Densest packings on the double hcp lattice that avoid given separations

The infinite double hcp lattice has sites (0,0,0), (0,0,2) of type A and (0,1,−1), (1,0,1) of type B, repeated with periods (1,1,0), (−1,2,0) and (0,0,4), with metric R² = x² + xy + y² + 2z². Each site has an occupation n = 0 or 1. Pairs fall into symmetry classes, and no two particles may form a pair of an excluded class.

class | R² | example | pairs per site
1 | 3 | (0,0,0) to (1,0,1), A–B | 3
1′ | 3 | (0,0,0) to (1,1,0), A–A | 3/2
1″ | 3 | (1,0,1) to (0,2,1), B–B | 3/2
2 | 6 | (0,0,0) to (0,2,1), A–B | 3

Bound the greatest density θ of this hard-core gas, over all configurations, when the excluded classes are {1}, {1, 1′}, {1, 1′, 1″} or {1, 1′, 1″, 2}.

An inequality that holds in every state of a small cluster can be averaged over all the cluster's symmetry images. That makes it a linear constraint on θ = ⟨n⟩ in any configuration, periodic or not. Below, a, b, c, … are the values on a cluster's sites, in order, and brackets give the classes of their pairs. In terms of the densities on each type of site, θ = (θ_A + θ_B)/2.

Excluding {1}.
On the pair a (0,0,0), b (1,0,1) [types AB; excluded], ⟨(1−a)(1−b)⟩ = 1 − θ_A − θ_B ≥ 0. Hence θ ≤ 1/2.
With vacancies on type A and particles on type B, θ = 1/2 is attained.

Excluding {1, 1′}. The bound θ ≤ 1/2 still holds.
With the same packing, θ = 1/2 is attained.

Excluding {1, 1′, 1″}.
On the regular tetrahedron a (2,−1,0), b (0,0,0), c (1,1,0), d (1,0,1) [types AAAB; all pairs excluded], only one particle fits, so 1 − 3θ_A − θ_B ≥ 0. That gains nothing yet.
On the regular tetrahedron a (0,0,0), b (0,−1,1), c (1,0,1), d (−1,1,1) [types ABBB; all pairs excluded], only one particle fits, so 1 − θ_A − 3θ_B ≥ 0. With the constraints so far, θ ≤ 1/4.
With particles only at (0,0,0), (0,2,1), (0,0,2), (2,0,3), with periods (2,2,0), (−2,4,0), (0,0,4) (16-site cell, space group P6₃/mmc), θ = 1/4 is attained.

Excluding {1, 1′, 1″, 2}.
On the regular octahedron a (0,0,0), b (1,1,0), c (−1,2,0), d (1,0,1), e (−1,1,1), f (0,2,1) [types AAABBB; all pairs excluded], only one particle fits, so 1 − 3θ_A − 3θ_B ≥ 0. With the constraints so far, θ ≤ 1/6.
With particles only where 2x + 2y + 3z ≡ 1 mod 6 (12-site cell, space group Cmcm), θ = 1/6 is attained.

excluded classes | sites in the largest cluster that the bound uses | upper bound | packing's density | gap relative to that density
{1} | 2 | 1/2 | 1/2 | 0
{1, 1′} | 2 | 1/2 | 1/2 | 0
{1, 1′, 1″} | 4 | 1/4 | 1/4 | 0
{1, 1′, 1″, 2} | 6 | 1/6 | 1/6 | 0